Density-matrix conditions for a C₁₂H₁₂ non-Kekulé diradical with one pentagon in the Hubbard model

The molecule is C₁₂H₁₂, with the SMILES [CH2]C(=C)C1=CC(=C)C(C([CH2])=C)=C1. Its 12 carbons, numbered in that order, have one π orbital each, and the 12 bonds are 1–2–3, 4–5–6–7, 8–9–10, 2–4, 4–12, 6–8, 8–12 and 9–11. The Hamiltonian is H = −t Σ hᵢⱼ + U Σ nᵢ↑nᵢ↓, where hᵢⱼ = Σσ (c†ᵢσ cⱼσ + h.c.) hops along a bond. Here t = 1 and U = 3, so energies are in units of t.

We bound E₀, the lowest energy of this finite lattice model with 12 π electrons and any spin, by minimizing ⟨H⟩ under conditions that every two-electron density matrix obeys. The dual solutions are verified in interval arithmetic.

Bounds are rounded outwards (lower ones down, upper ones up, after a tiny safety margin that can shift even round values). Gaps, gains and their percentages come from the printed numbers.

The Hückel levels are −2.372, −1.812, −1.414, −0.859, −0.487, 0 (twice), 0.232, 1.081, 1.414, 2.071 and 2.146, so 12 free electrons leave an open shell, with two in the two orbitals at 0. The best determinant found, with Sᶻ = 1, gives E₀ ≤ −6.596 and a Lanczos vector of spin 1 over 853,776 determinants gives E₀ ≤ −7.637, a correlation energy of 1.041.

Averaged over spin rotations and the four permutations of the atoms that preserve H, the one- and two-electron density matrices have 2967 distinct entries, which fix ⟨H⟩ and are tied by ⟨Σnᵢ⟩ = 12 and ⟨c†c(Σnᵢ − 12)⟩ = 0. Condition D asks for ⟨A†A⟩ ≥ 0 for every combination A of products cc, which gives blocks of 78 singlet and 66 triplet pairs. Alone, it lets all 66 electron pairs take the ground state of two electrons with the one-body terms divided by 11. That energy is at least −0.3939 for a singlet and −0.3804 for a triplet, so E₀ ≥ 66×(−0.3939) = −25.9974. This puts 10.06 electrons in one orbital.

Q does the same for c†c†, and G for c†c less a constant, with 144 charge and 144 spin operators. T1 and T2 ask for ⟨A†A + AA†⟩ ≥ 0 with A made of ccc or of c†cc, in which three-electron terms cancel. Here their terms lie on at most two atoms or on one of the 17 connected triples. Symmetry splits the blocks further.

conditions | largest block | seconds | E₀ ≥ | gap/correlation energy
DQ | 57 | 9.6 | −10.213 | 247%
DG | 102 | 25 | −8.131 | 47%
DQG | 102 | 25 | −8.049 | 40%
DQG + T1 | 120 | 32 | −7.932 | 28%
DQG + T2 terms within a bond | 102 | 28 | −8.049 | 40%
DQG + T2 terms on any two atoms | 286 | 40 | −7.943 | 29%
DQG + T1 + T2 | 370 | 71 | −7.847 | 20%

The optima found violate the missing conditions by these lowest eigenvalues, for A with a unit vector of coefficients over distinct products of spin orbitals.

optimum | Q (singlet, triplet) | G (charge, spin) | T1 (spin ½, 3/2) | T2 (spin ½, 3/2)
D | −4.7, −4.7 | −18, −50 | −3.8, −2.9 | −25, −23
DQ | imposed | −0.67, −0.56 | −0.097, −0.050 | −0.62, −0.53
DG | −0.073, −0.012 | imposed | −0.052, −0.025 | −0.076, −0.025
DQG | imposed | imposed | −0.012, −0.022 | −0.023, −0.024
DQG + T1 | imposed | imposed | imposed | −0.019, −0.017

A most violated T2 operator at the DQG optimum has 0%, 27% and 73% of its weight on one, two and three atoms. Of the 0.202 that T1 and T2 gain together, T1 alone brings 58% and T2 within bonds 0%. Taking one block out of DQG lowers its unrounded bound by 0.344 for G's spin block, 0.136 for G's charge block, 0.085 for D's singlets, 0.078 for Q's singlets and 0.001 for D's triplets, and by under 0.001 for Q's triplets. Some of the uncertified optimal moments compare with the symmetry-averaged trial state's as follows.

moment | DQ | DQG | all five | trial state
⟨n₁⟩ | 1.000 | 0.997 | 0.998 | 1.000
⟨n₂⟩ | 0.999 | 0.995 | 0.996 | 0.998
⟨n₄⟩ | 1.011 | 1.011 | 1.008 | 1.007
⟨n₅⟩ | 1.019 | 1.022 | 1.020 | 1.028
⟨n₆⟩ | 0.979 | 0.990 | 0.992 | 0.980
⟨n₁↑n₁↓⟩ | 0.042 | 0.069 | 0.071 | 0.077
⟨n₂↑n₂↓⟩ | 0.070 | 0.137 | 0.146 | 0.150
⟨n₄↑n₄↓⟩ | 0.072 | 0.135 | 0.147 | 0.154
⟨n₅↑n₅↓⟩ | 0.071 | 0.118 | 0.128 | 0.144
⟨n₆↑n₆↓⟩ | 0.057 | 0.129 | 0.141 | 0.138
⟨h₁₂⟩ | 1.181 | 1.080 | 1.071 | 1.099
⟨h₂₄⟩ | 0.618 | 0.763 | 0.779 | 0.697
⟨h₄₅⟩ | 1.346 | 1.118 | 1.155 | 1.286
⟨h₄,₁₂⟩ | 0.767 | 0.874 | 0.862 | 0.749
⟨h₅₆⟩ | 0.726 | 0.844 | 0.832 | 0.735
⟨S₁·S₂⟩ | −0.799 | −0.325 | −0.308 | −0.306
⟨S₂·S₄⟩ | −0.208 | −0.147 | −0.138 | −0.103
⟨S₄·S₅⟩ | −0.932 | −0.304 | −0.315 | −0.362
⟨S₄·S₁₂⟩ | −0.312 | −0.196 | −0.176 | −0.113
natural occupation 5 | 1.813 | 1.575 | 1.553 | 1.695
natural occupation 6 | 0.997 | 0.991 | 0.997 | 1.000
natural occupation 7 | 0.993 | 0.988 | 0.997 | 1.000
natural occupation 8 | 0.201 | 0.497 | 0.513 | 0.341

As U varies, the first three rungs give these lower bounds.

U | best determinant | trial spin | E₀ ≤ | DQ | DG | DQG | last gap/correlation energy
−4 | −29.185 | 0 | −30.489 | −264.001 | −31.133 | −31.008 | 40%
1 | −11.148 | 1 | −11.341 | −12.077 | −11.432 | −11.414 | 38%
2 | −8.609 | 1 | −9.269 | −11.001 | −9.556 | −9.500 | 35%
4 | −5.197 | 1 | −6.383 | −9.586 | −7.031 | −6.940 | 47%
8 | −2.714 | 1 | −3.660 | −7.884 | −4.455 | −4.384 | 77%
16 | −1.370 | 1 | −1.906 | −6.015 | −2.510 | −2.476 | 106%